Effective mass along ∇x from the ground state's density, in a tetragonal lattice with space group P4/mmm

In the infinite continuum, H = −∇² + (∇²√ρ)/√ρ has ground state √ρ, where

ρ = 1 − 0.2 C₁ − 0.2 C₂
C₁ = cos x + cos y
C₂ = cos x cos z + cos y cos z

The coordinates are the phases of the reciprocal basis vectors, in which ∇² = ∂x² + ∂y² + 0.25∂z². For small k along ∇x the lowest band is φ|k|². Bound φ = m/m*, which is also a mean-field condensate's superfluid fraction at this density.

Bounds are rounded outwards (lower ones down, upper ones up). Percentages come from the printed numbers.

For periodic u, the state √ρ exp(iκ(x + u)) has energy κ²J, where J = ⟨ρ|∇(x + u)|²⟩ is a mean over the cell. The best u is exact to order κ², so φ = min J. Term by term, 0.2 ≤ ρ ≤ 1.8, so φ ≥ 0.2. By Cauchy–Schwarz, any conserved current also gives a lower bound. A uniform one gives φ ≥ 1/⟨1/ρ⟩ ≥ 0.92, and straight streamlines (Leggett) the mean of each line's harmonic mean, φ ≥ 0.96. At fixed x, ρ averages to 1 − 0.2 cos x, so the best u(x) gives the harmonic mean of that, φ ≤ 0.980.

Any u has a residual r = ∇·ρ∇(x + u), and correcting it would lower J by exactly ⟨r (−∇·ρ∇)⁻¹ r⟩. Replacing ρ there by its extremes puts the minimum between J − R/0.2 and J − R/1.8, where R = ⟨r (−∇²)⁻¹ r⟩. These eight waves are needed, with −∇²f = tf:

wave | t | mean square
f₁ = sin x | 1 | 1/2
f₂ = sin x cos z | 1.25 | 1/4
f₃ = sin x cos y | 2 | 1/4
f₄ = sin x cos y cos z | 2.25 | 1/8
f₅ = sin x cos y cos 2z | 3 | 1/8
f₆ = sin 2x | 4 | 1/2
f₇ = sin 2x cos z | 4.25 | 1/4
f₈ = sin 2x cos 2z | 5 | 1/4

∇x·∇C₁ = −f₁ and ∇x·∇C₂ = −f₂. So u = 0 has r = 0.2 f₁ + 0.2 f₂ and R = 0.2²×(1/2)/1 + 0.2²×(1/4)/1.25 ≈ 0.02800, giving 0.860 ≤ φ ≤ 0.985, which gains nothing from below. Next vary u in f₁ and f₂.

−∇·(C₁∇f₁) = f₃ + f₆
−∇·(C₂∇f₁) = f₄ + f₇
−∇·(C₁∇f₂) = (5/4) f₄ + (9/8) f₇
−∇·(C₂∇f₂) = (1/2) f₃ + (3/4) f₅ + (1/2) f₆ + (5/8) f₈

With coefficients c₁ and c₂, J = 1 − 0.2 c₁ − 0.1 c₂ + 0.5 c₁² + 0.3125 c₂². Near its minimum, u = 0.2 f₁ + 0.16 f₂ has J ≈ 0.97200 and
r = 0.056 f₃ + 0.08 f₄ + 0.024 f₅ + 0.056 f₆ + 0.076 f₇ + 0.02 f₈.
Then R ≈ 0.001523 (its largest parts being 26% from f₆, 26% from f₃ and 23% from f₄), so 0.9643 ≤ φ ≤ 0.9712. The best u has the symmetry of ∇x·∇ρ, and all such waves up to a cutoff give:

symmetrized waves in u | J ≤ | φ ≥ | φ ≤ | width/(1 − φ) | time
2 with t ≤ 1.25 | 0.9721 | 0.9643 | 0.9712 | 23% | 1 ms
5 with t ≤ 2.25 | 0.9713 | 0.9668 | 0.9708 | 13% | 0.9 ms
14 with t ≤ 5 | 0.97031 | 0.96962 | 0.97023 | 2.0% | 5 ms
31 with t ≤ 9 | 0.97017 | 0.96999 | 0.97015 | 0.54% | 2 ms
72 with t ≤ 16.25 | 0.970117 | 0.970103 | 0.970115 | 0.040% | 2 ms
159 with t ≤ 27 | 0.97011230 | 0.97011160 | 0.97011222 | 0.0021% | 10 ms

So 1.03080858 ≤ m*/m ≤ 1.03080924. Second order in ρ − 1 gives 1 − 0.02800, which is provably too high, by about 6.3% of 1 − φ. Along ∇z, φ lies in [0.9957, 0.9958], so that direction is lighter.

Changing the modulation gives:

ρ | second order | certified φ
1 − 0.1 C₁ − 0.1 C₂ | 0.9930 | [0.9929, 0.9930]
1 − 0.2 C₂ | 0.9920 | [0.9918, 0.9919]
1 − 0.2 C₁ | 0.9800 | [0.9795, 0.9796]